A ladder of bounds on the lowest ¹A₁′, ³E′ and ³A₁′ levels of BH₃⁶⁺ (centred triangle, R = 1.25 bohr)

Two electrons move in the continuum around fixed nuclei: H(1), H(2) and H(3) form an equilateral triangle, at a distance R from B at its centre, where R = 1.25. In atomic units Ĥ = h₁ + h₂ + 1/r₁₂, with h = −∇²/2 − 5/r_B − 1/r_H(1) − 1/r_H(2) − 1/r_H(3). Energies omit the nuclear repulsion, 3·5/1.25 + 3·1/2.165 ≈ 13.386. The point group is D3h, with B at (0, 0, 0), H(1) at (1.25, 0, 0), H(2) at (−0.63, 1.08, 0) and H(3) at (−0.63, −1.08, 0). In each of the sectors ¹A₁′ (totally symmetric), ³E′ (transforming like x) and ³A₁′, the levels are E₀ ≤ E₁ ≤ …, with each multiplet counted once. Enclose E₀.

Bounds are rounded outwards (lower ones and ρ down, upper ones up). Percentage gaps come from the printed numbers.

The simplest bound unites the centres. With the hydrogen-like g_A = −∇²/2 − 8/r_A, h = (5/8)g_B + (1/8)g_H(1) + (1/8)g_H(2) + (1/8)g_H(3), so dropping the repulsion and filling each g's shells gives at least −64 for singlets (1s²) and −40 for triplets (1s 2s). The states of h below −1.55 are counted by the eigenvalues above 1 of its Birman–Schwinger kernel. Expanding that in 2024 Sturmians, with a bound on the rest, shows that eigenvalue number 31 is at most 0.931, so there are only 30: 7×a₁′ + 6×e′ + 4×a₂″ + 3×e″ + a₂′. Gaussian orbitals |i⟩ approximate those, and 3×a₁′ + 2×a₂″ + 3×e′ + e″ more allow for correlation. Bounds on their residuals prove h ≥ Σ eᵢ|i⟩⟨i| − 1.55(1 − P), where P projects on all 43. These are the main ones used below, with their radius about the centre of charge, their mean inverse distance from each kind of centre (which shows where they sit) and their e:

orbital | √⟨r²⟩ | ⟨1/r_B⟩ | ⟨1/r_H(1)⟩ | e
1a₁′ | 0.346 | 5.00 | 0.80 | −14.904
1e′ | 1.03 | 1.28 | 0.86 | −5.616
2a₁′ | 1.19 | 1.34 | 0.83 | −5.450
2e′ | 1.6 | 0.80 | 0.79 | −3.457
3a₁′ | 1.6 | 0.78 | 0.68 | −3.167
3e′ | 2.0 | 0.74 | 0.57 | −2.921
4a₁′ | 2.3 | 0.71 | 0.50 | −2.761
5a₁′ | 2.3 | 0.53 | 0.57 | −2.144
4e′ | 2.7 | 0.47 | 0.47 | −1.960

¹A₁′ has 10·11/2 (a₁′⊗a₁′) + 9·10/2 (e′⊗e′) + 6·7/2 (a₂″⊗a₂″) + 4·5/2 (e″⊗e″) + 1·2/2 (a₂′⊗a₂′) = 132 configurations. ³E′ has 10·9 (a₁′⊗e′) + 9·8/2 (e′⊗e′) + 9·1 (e′⊗a₂′) + 6·4 (a₂″⊗e″) + 4·3/2 (e″⊗e″) = 165 configurations. ³A₁′ has 10·9/2 (a₁′⊗a₁′) + 9·8/2 (e′⊗e′) + 6·5/2 (a₂″⊗a₂″) + 4·3/2 (e″⊗e″) = 102 configurations. Without repulsion a configuration has its bare energy, the sum of its e. A state with an electron outside P is only known to lie above −14.904 − 1.55 = −16.454, a ceiling on every bound from these orbitals. Bazley's projection restores part of the repulsion: by Cauchy–Schwarz, 1/r₁₂ is at least the operator that is (Q r₁₂ Q)⁻¹ on a set Q of configurations and 0 elsewhere, so that replacement lowers every level.

Alone in Q, a configuration is lifted by 1/⟨r₁₂⟩, which is less than its true ⟨1/r₁₂⟩, while the others stay at their bare energies. The lowest few are:

sector | configuration | bare | ⟨r₁₂⟩ | bare + 1/⟨r₁₂⟩ | ⟨1/r₁₂⟩
¹A₁′ | (1a₁′)² | −14.904 − 14.904 = −29.808 | 0.4375 | −27.52 | 3.13
¹A₁′ | 1a₁′ 2a₁′ | −14.904 − 5.450 = −20.354 | 1.147 | −19.48 | 1.24
¹A₁′ | 1a₁′ 3a₁′ | −14.904 − 3.167 = −18.071 | 1.566 | −17.43 | 0.768
¹A₁′ | 1a₁′ 4a₁′ | −14.904 − 2.761 = −17.665 | 2.162 | −17.20 | 0.668
³E′ | 1a₁′ 1e′ | −14.904 − 5.616 = −20.520 | 1.033 | −19.55 | 1.16
³E′ | 1a₁′ 2e′ | −14.904 − 3.457 = −18.361 | 1.502 | −17.70 | 0.783
³E′ | 1a₁′ 3e′ | −14.904 − 2.921 = −17.825 | 1.913 | −17.30 | 0.684
³E′ | 1a₁′ 4e′ | −14.904 − 1.960 = −16.864 | 2.532 | −16.47 | 0.465
³A₁′ | 1a₁′ 2a₁′ | −14.904 − 5.450 = −20.354 | 1.168 | −19.50 | 0.991
³A₁′ | 1a₁′ 3a₁′ | −14.904 − 3.167 = −18.071 | 1.568 | −17.43 | 0.742
³A₁′ | 1a₁′ 4a₁′ | −14.904 − 2.761 = −17.665 | 2.168 | −17.20 | 0.584
³A₁′ | 1a₁′ 5a₁′ | −14.904 − 2.144 = −17.048 | 2.159 | −16.58 | 0.525

With Q made of all configurations of the lowest orbitals (67 s in all), each sector's first two levels are bounded as follows:

orbitals | size of Q in ¹A₁′ | E₀ ≥ | E₁ ≥ | size of Q in ³E′ | E₀ ≥ | E₁ ≥ | size of Q in ³A₁′ | E₀ ≥ | E₁ ≥
1 | 1 | −27.523 | −20.354 | 0 | −20.520 | −18.361 | 0 | −20.354 | −18.071
3 | 2 | −27.516 | −20.354 | 1 | −19.553 | −18.361 | 0 | −20.354 | −18.071
4 | 4 | −27.444 | −19.431 | 2 | −19.545 | −18.361 | 1 | −19.498 | −18.071
5 | 5 | −27.441 | −19.427 | 2 | −19.545 | −18.361 | 1 | −19.498 | −18.071
8 | 10 | −27.434 | −19.422 | 7 | −19.536 | −17.825 | 4 | −19.495 | −17.665
13 | 18 | −27.409 | −19.382 | 16 | −19.499 | −17.683 | 9 | −19.466 | −17.429
18 | 30 | −27.406 | −19.381 | 32 | −19.497 | −17.674 | 17 | −19.465 | −17.427
30 | 66 | −27.393 | −19.367 | 78 | −19.487 | −17.659 | 45 | −19.456 | −17.407
36 | 94 | −27.364 | −19.361 | 118 | −19.466 | −17.628 | 69 | −19.447 | −17.401
43 | 132 | −27.100 | −19.256 | 165 | −19.435 | −17.623 | 102 | −19.407 | −17.375

For a normalized ψ of K symmetrized correlated Gaussians, λ = ⟨Ĥ⟩ is an upper bound and r = (Ĥ − λ)ψ is the residual. If λ < ρ ≤ E₁, then (Ĥ − E₀)(Ĥ − ρ) ≥ 0, which gives Temple's E₀ ≥ λ − ‖r‖²/(ρ − λ). Even with half its kinetic energy, h is certified to stay above −30. So with T the electrons' kinetic energy and any s > 0, Ĥ + c ≥ (T + s)/2 for c = 60 + s/2. Dividing the product by Ĥ + c discounts the residual's short wavelengths, and gives the weighted bound E₀ ≥ λ − μ(ρ + c)/(ρ − λ) for a certified μ ≥ 2⟨r|(T + s)⁻¹|r⟩. Both norms are rounded up far enough to cover the rounding of λ.

¹A₁′ has ρ = −19.256, s = 20 and c = 70:

K | λ | ‖r‖² | μ | Temple's bound | weighted bound | seconds
2 | −26.306 | 299 | 1.10 | −68.8 | −34.224 | 0.2
4 | −26.713 | 187 | 0.260 | −51.8 | −28.483 | 0.4
8 | −26.818 | 97.7 | 0.0332 | −39.8 | −27.041 | 1
16 | −26.8309 | 32.0 | 0.00274 | −31.06 | −26.8493 | 2.4
32 | −26.83217 | 12.8 | 0.000226 | −28.53 | −26.83369 | 6.9
64 | −26.8322573 | 4.48 | 1.07×10⁻⁵ | −27.424 | −26.8323290 | 21
128 | −26.83226084 | 2.60 | 1.19×10⁻⁶ | −27.176 | −26.83226882 | 80

In the last row ρ − λ = 7.57626084, so the weighted bound subtracts 1.19×10⁻⁶·50.744/7.57626084 ≤ 0.00000798.

³E′ has ρ = −17.623, s = 20 and c = 70:

K | λ | ‖r‖² | μ | Temple's bound | weighted bound | seconds
2 | −18.911 | 177 | 0.802 | −156.4 | −51.525 | 0.2
4 | −19.265 | 126 | 0.228 | −96.1 | −26.538 | 0.4
8 | −19.383 | 61.0 | 0.0538 | −54.1 | −20.985 | 0.9
16 | −19.412 | 30.0 | 0.00942 | −36.2 | −19.688 | 2.2
32 | −19.4168 | 10.6 | 0.00102 | −25.33 | −19.4466 | 6.7
64 | −19.41729 | 5.27 | 9.33×10⁻⁵ | −22.36 | −19.42002 | 23
128 | −19.417330 | 2.52 | 1.74×10⁻⁵ | −20.83 | −19.417838 | 68

In the last row ρ − λ = 1.794330, so the weighted bound subtracts 1.74×10⁻⁵·52.377/1.794330 ≤ 0.000508.

³A₁′ has ρ = −17.375, s = 20 and c = 70:

K | λ | ‖r‖² | μ | Temple's bound | weighted bound | seconds
2 | −18.983 | 196 | 0.775 | −140.9 | −44.347 | 0.2
4 | −19.300 | 90.1 | 0.0931 | −66.2 | −21.846 | 0.4
8 | −19.372 | 58.9 | 0.0360 | −48.9 | −20.321 | 1
16 | −19.391 | 29.8 | 0.00505 | −34.2 | −19.523 | 2.4
32 | −19.3936 | 12.0 | 0.000635 | −25.34 | −19.4102 | 5.6
64 | −19.39389 | 4.77 | 4.66×10⁻⁵ | −21.76 | −19.39511 | 19
128 | −19.393913 | 2.88 | 5.14×10⁻⁶ | −20.83 | −19.394047 | 69

In the last row ρ − λ = 2.018913, so the weighted bound subtracts 5.14×10⁻⁶·52.625/2.018913 ≤ 0.000134.

Here are the lower bounds together. In brackets is each one's gap to the best upper bound, relative to the ionization energy (the ion's ground energy, from a separate trial function, less this level's upper bound: −14.900 + 26.832 = 11.932 for ¹A₁′, −14.900 + 19.417 = 4.517 for ³E′, −14.900 + 19.393 = 4.493 for ³A₁′).

method | ¹A₁′ | ³E′ | ³A₁′
united centres | −64 (311%) | −40 (456%) | −40 (459%)
bare | −29.808 (25%) | −20.520 (24%) | −20.354 (21%)
Bazley, one configuration | −27.523 (5.8%) | −19.553 (3.0%) | −19.498 (2.3%)
Bazley, 43 orbitals | −27.100 (2.2%) | −19.435 (0.39%) | −19.407 (0.29%)
Temple | −27.176 (2.9%) | −20.83 (31%) | −20.83 (32%)
weighted | −26.83226882 (0.000067%) | −19.417838 (0.011%) | −19.394047 (0.0030%)
E₀ ∈ | [−26.83226882, −26.83226084] | [−19.417838, −19.417330] | [−19.394047, −19.393913]

³E′ − ¹A₁′ is in [7.41442284, 7.41493882], and the first row whose bound on ³E′ proves that order is "bare". ³A₁′ − ¹A₁′ is in [7.43821384, 7.43835582], and the first row whose bound on ³A₁′ proves that order is "bare". Adding at least 13.385 for the centres puts ¹A₁′ above −13.448, at least 8.524 above separated ground-state B³⁺ + H⁺ + H⁺ + H⁺ (at most −(5 − 5/16)² ≤ −21.972, by a screened 1s² trial function). Adding at least 13.385 for the centres puts ³E′ above −6.033, at least 6.967 above separated ground-state B⁴⁺ + H + H⁺ + H⁺ (−25/2 − 1/2 = −13). The lowest triplet is ³E′, as the same methods give ³A₁′ ≥ −19.394047, ³A₂″ ≥ −18.989, ³E″ ≥ −17.293 and at least −16.518 in every other sector. The last trial functions have these means, which are not bounds (Σ runs over the electrons, and equivalent centres are averaged):

state | kinetic energy | r₁₂ | 1/r₁₂ | Σ1/r_B | Σ1/r_H(1)
¹A₁′ | 22.026 | 0.483 | 2.814 | 9.374 | 1.601
³E′ | 15.053 | 1.14 | 1.043 | 6.103 | 1.666
³A₁′ | 15.514 | 1.25 | 0.921 | 6.196 | 1.616